Weighted clusters for the transverse-field Ising ferromagnet on a bond-depleted simple cubic lattice, J = (−1, −1), h = 2

Spins 1/2 with Pauli matrices X, Y, Z sit on an infinite simple cubic lattice with 1/4 of its bonds removed. Its 3D cell has four sites (A, B1 to B3), and B1(0,1,1) is B1 shifted by (0,1,1) cells. Each cell's nine bonds form two symmetry classes:
class 1, J₁ = −1: A–B1, A–B1(0,1,1), A–B2, A–B2(−1,−1,0), A–B3(−1,0,0), A–B3(0,0,1) (making separate nets)
class 2, J₂ = −1: B1–B2(0,−1,0), B1–B3, B2–B3 (making chains)
H = Σ J ZᵢZⱼ − h Σ Xᵢ counts each bond once, with h = 2. Bound the ground-state energy per site, e.

Bounds are rounded outwards (lower ones down, upper ones up). Gaps and percentages come from the printed numbers.

Let z₁, z₂ be the means of ⟨ZZ⟩ over each class and x(A), x(B) those of ⟨X⟩ over each letter's sites. Then e = −1.5 z₁ − 0.75 z₂ − 0.5 x(A) − 1.5 x(B). A site's X term anticommutes with its half of its bonds, of norm 3 at an A site and 2 at a B site. Their squares add, so e ≥ −(1/4)√(2² + 3²) − (3/4)√(2² + 2²) ≥ −3.0228.

Any state bounds e from above. These repeat a unit along the given cell vectors, perhaps with commuting or disjoint gates on top, so that interval arithmetic can evaluate them on the infinite lattice.
optimized unit | repeated by | e ≤
four unentangled spins | (1,0,0) (0,1,0) (0,0,1) | −2.7049
four spins with 9 commuting gates exp(−iθSᶻSᶻ), one a bond, in local axes | (1,0,0) (0,1,0) (0,0,1) | −2.7110
one 16-site cluster | (1,2,1) (1,0,1) (1,0,−1) | −2.7090
one 16-site cluster joined by two 4-site, two 3-site and one 2-site gate | (2,1,1) (1,1,−1) (0,1,1) | −2.7109

For Anderson's cluster bound, spread one cell's total couplings, −6 for z₁, −3 for z₂, −2 for x(A) and −6 for x(B), over the matching terms in a cluster, to make an operator W. Averaged over its symmetry copies, ⟨W⟩ = 4e in the ground state, so e ≥ λ/4 for its lowest eigenvalue λ. The weights can be tuned, and other terms added with weights that cancel over equivalent places, since neither changes that average. These are five of 46 clusters tried with tuned weights, each the best trade-off of bound and simplicity in its size range, except IV, picked as a weaker contrast:
I, B1 with its four neighbours: B1, A, A(0,−1,−1), B3, B2(0,−1,0)
II, B1 with its four neighbours and two further sites: B1, A, A(0,−1,−1), B3, B2(0,−1,0), A(0,−1,0), A(0,0,−1)
III, a class-2 bond with its six neighbours: B1, B2(0,−1,0), A(1,0,0), A(0,−1,−1), B3, B3(0,−1,0), A, A(0,−1,0)
IV, a hexagon with two of its 16 neighbours: A, B1, B2(0,−1,0), A(0,−1,0), B1(0,0,1), B3(0,0,1), B2(−1,−1,0), B3(−1,−1,0)
V, A with its six neighbours and three further sites: A, B1, B2, B3(−1,0,0), B3(0,0,1), B1(0,1,1), B2(−1,−1,0), B3, B1(−1,0,0), B2(0,0,1)

The table has certified lower bounds on e, with the number of free weights in brackets. The gap is from a row's best bound to the best trial state's energy, relative to that energy's magnitude, 2.7110.
cluster | sites | bonds by class | equal weights | tuned weights | added pair terms | added three-site terms | gap | seconds
I | 5 | 2+2 | −2.9353 | −2.7440 (1) | none free | none free | 1.2% | 0.1
II | 7 | 4+2 | −2.7644 | −2.7271 (3) | −2.7235 (8) | −2.7235 (22) | 0.46% | 0.3
III | 8 | 6+3 | −2.7603 | −2.7206 (5) | −2.7186 (20) | −2.7185 (84) | 0.28% | 1
IV | 8 | 6+3 | −2.7342 | none free | none free | none free | 0.86% | <0.1
V | 10 | 6+6 | −2.7310 | −2.7197 (1) | none free | none free | 0.32% | 0.5
On III, tuned weights close 81% of the gap from −2.7603, added pair terms 4.1% and added three-site terms 0.20%. The 7 sites of II beat the 8 of IV by 0.0107.

Number the sites of III from 1 to 8. Each row's terms share its weight evenly.
for | terms | equal weight | mean in a ground state of that W | tuned weight
z₁ | 1–4, 2–3 | −2 | 0.845 | −2.8
z₁ | 1–7, 2–8 | −2 | 0.782 | −2.3
z₁ | 3–5, 4–6 | −2 | 0.730 | −0.9
z₂ | 1–2 | −1 | 0.810 | −1.6
z₂ | 1–5, 2–6 | −2 | 0.698 | −1.4
x(A) | 3, 4 | −1 | 0.357 | −1.2
x(A) | 7, 8 | −1 | 0.532 | −0.8
x(B) | 1, 2 | −3 | 0.430 | −4.9
x(B) | 5, 6 | −3 | 0.648 | −1.1
Equal weights let x(B) be 0.430 on site 1 but 0.648 on the equivalent site 5. Tuning gives these two terms the weights −2.5 and −0.55, and both means become 0.515 in a mixture of the tuned W's lowest states. With these rounded weights, interval Cholesky factorization proves W ≥ −10.8830, so e ≥ −2.7208. The table's −2.7206 comes from a separate certificate, with the weights tuned to seven decimals.

That optimum still tells apart operators that the lattice makes equivalent. Added terms equalize the set below, the best of up to four tried, using one of the 15 further free weights.
added terms | mean beforehand | weight
Y₁Y₂ | −0.061 | −0.5
Y₁Y₅, Y₂Y₆ | −0.047 | 0.5
The nine earlier weights are now −2.91, −2.56, −0.53, −3.06, 0.06, −1.16, −0.84, −5.79, −0.21. With this rounding, W ≥ −10.8781, so e ≥ −2.7196, a gain of 0.0012. The table's −2.7186 comes from a separate certificate, with all 20 free weights tuned to seven decimals.

The best lower bound is the table's entry for III with added three-site terms, whose certificate isn't printed. So −2.7185 ≤ e ≤ −2.7110, which is 0.0061 to 0.0136 below the unentangled state's −2.7049. Quantum Monte Carlo on 864 sites at temperature 1/10 gives an uncertified −2.7112 ± 0.0006.
uncertified mean | optimum of cluster III | best trial state | difference × coefficient in e
z₁ | 0.7930 | 0.8087 | −0.0236
z₂ | 0.7428 | 0.7610 | −0.0137
x(A) | 0.4094 | 0.3687 | 0.0204
x(B) | 0.5114 | 0.4953 | 0.0242
The last column adds up to 0.0073, which differs from cluster III's gap of 0.0075 owing to rounding.

Retuning cluster V, without added terms, at other values of h gives these bounds, beside its uncertified means:
h | e ≥ | z₁ | z₂ | x(A) | x(B)
0.5 | −2.2787 | 0.99 | 0.98 | 0.08 | 0.13
1 | −2.3651 | 0.95 | 0.94 | 0.17 | 0.25
1.5 | −2.5106 | 0.89 | 0.86 | 0.27 | 0.38
2.5 | −3.0040 | 0.62 | 0.59 | 0.55 | 0.69
3 | −3.3689 | 0.44 | 0.43 | 0.71 | 0.83
4 | −4.2418 | 0.24 | 0.26 | 0.87 | 0.94
Used as a trial state at another h, the original ground state has energy e + (−0.25 x(A) − 0.75 x(B))(h − 2), which can't be below that row's bound. Since e ≤ −2.7110, h = 2.5 gives 0.25 x(A) + 0.75 x(B) ≤ (−3.0040 + 2.7110)/(−0.5) ≤ 0.586 and h = 1.5 gives 0.25 x(A) + 0.75 x(B) ≥ (−2.5106 + 2.7110)/0.5 ≥ 0.400.